Lowest energy at 3 flux quanta per cell in a rectangular lattice with plane group p2mg

A spinless charge in the infinite plane has H = (−i∇ − A)² + V, with

V = −0.6 C₁ + 0.4 C₂
C₁ = cos y
C₂ = sin x sin 2y

The coordinates are the phases bᵢ·r of the cell's reciprocal basis, so ∇² = ∂x² + 2∂y², with energies in units of ħ²b₁²/2m. Reciprocal vectors G = (h, j) have integer entries, and |G|² = h² + 2j². Lengths are in units of 1/b₁. The field B = curl A is uniform, and B times the cell's area is 2π × 3. Bound the bottom E₀ of the spectrum.

Bounds are rounded outwards (lower ones down, upper ones up) unless marked ≈, and the factors exp(−X/2) and √(1 − exp(−X)) below are rounded up. Percentages come from the printed numbers.

The cell's area is 4π²/√2, so B ≈ 0.6752372, and without V the Landau levels are (2n + 1)B. Term by term V ≥ −(0.6×1 + 0.4×1) = −1, and subdividing the cell proves V ≥ v = −0.869. Hence E₀ ≥ B + v ≥ −0.194. By the diamagnetic inequality, E₀ is also at least its value with no field, which plane waves put above −0.092. To mix the two, let K = (−i∇ − A)² ≥ B and write H = 0.8K + (0.2K + V). The bracket is at least the bottom of −0.2∇² + V, which plane waves put above −0.312. So E₀ ≥ 0.8B − 0.312 ≥ 0.228, better than either.

Let P project on the lowest Landau level. It turns a wave exp(iG·r) into exp(−X/2) times a unitary, with X = |G|²/2B. These are the waves of V and V²:

wave | G² | sum of coefficients' sizes ≤ | X | exp(−X/2) ≤
C₁ | 2 | 1 | 1.481 | 0.477
C₂ | 9 | 1 | 6.66 | 0.036
C₃ = sin x sin y | 3 | 1 | 2.22 | 0.330
C₄ = cos 2x | 4 | 1 | 2.96 | 0.228
C₅ = cos 2y | 8 | 1 | 5.92 | 0.052
C₆ = sin x sin 3y | 19 | 1 | 14.1 | 0.001
C₇ = cos 4y | 32 | 1 | 23.7 | 0.001
C₈ = cos 2x cos 4y | 36 | 1 | 26.7 | 0.001

So ‖PVP‖ ≤ 0.6×0.477 + 0.4×0.036 = 0.3006. Each wave leaks out of the level with amplitude √(1 − exp(−X)), so the squared coupling to higher levels is at most (0.6×0.879 + 0.4×1)² ≤ 0.861. It's also at most ‖PV²P‖, and
V² = 0.22 − 0.24 C₃ − 0.04 C₄ + 0.18 C₅ − 0.24 C₆ − 0.04 C₇ + 0.04 C₈
makes that at most 0.22 + 0.24×0.33 + 0.04×0.228 + 0.18×0.052 + 0.24×0.001 + 0.04×0.001 + 0.04×0.001 ≤ 0.318. The two blocks of H are at least B − 0.3006 ≥ 0.3746 and 3B + v ≥ 1.1567. The 2×2 matrix with that diagonal and squared coupling 0.318 gives E₀ ≥ 0.079, which is no improvement. From above, the level's Gaussian state damps each wave by exp(−X). Centred at (0, 0)π, where C₁ ≈ 1.00 and C₂ ≈ 0, it gives E₀ ≤ 0.539.

The unitaries for (1, 0) and (0, 1) commute up to exp(±2πi × 1/3), so they reduce to 3×3 clock and shift matrices, times phases exp(iθ₁) and exp(iθ₂). Now let P keep N levels. At each θ, Ritz's method gives an upper bound. Any E < (2N + 1)B + v is a lower one if no eigenvalue falls below it on subtracting [PV²P − (PVP)²]/[(2N + 1)B + v − E] (Schur). The best state's energy is stationary in θ, so a grid of half-spacing δ misses it by at most ½Σ|V(G)|(|h| + |j|)²δ² ≈ 2.10δ², an allowance that the lower bounds include.

N | (2N + 1)B + v | E₀ ≥ | E₀ ≤ | width/(B − E₀) | allowance for θ | time
1 | 1.16 | 0.221 | 0.389 | 52% | 0.00079 | 0.4 s
2 | 2.51 | 0.318 | 0.389 | 22% | 0.00079 | 0.4 s
4 | 5.21 | 0.346 | 0.359 | 4.0% | 8.8×10⁻⁵ | 1.6 s
8 | 10.61 | 0.3507 | 0.3528 | 0.65% | 8.8×10⁻⁵ | 2.2 s
20 | 26.82 | 0.351122 | 0.351212 | 0.028% | 8.8×10⁻⁵ | 7.6 s

So 0.351122 ≤ E₀ ≤ 0.351212, and the lattice lowers the energy by between 0.324025 and 0.324116. The lowest level's upper bound alone finds 88% of the proved 0.324025. At other fields:

flux quanta | B | E₀ | B − E₀
0 | 0 | [−0.092, −0.091] | [0.091, 0.092]
2 | 0.4502 | [0.191, 0.192] | [0.258, 0.260]
3 | 0.6752372 | [0.351122, 0.351212] | [0.324025, 0.324116]
6 | 1.3505 | [0.910, 0.911] | [0.439, 0.441]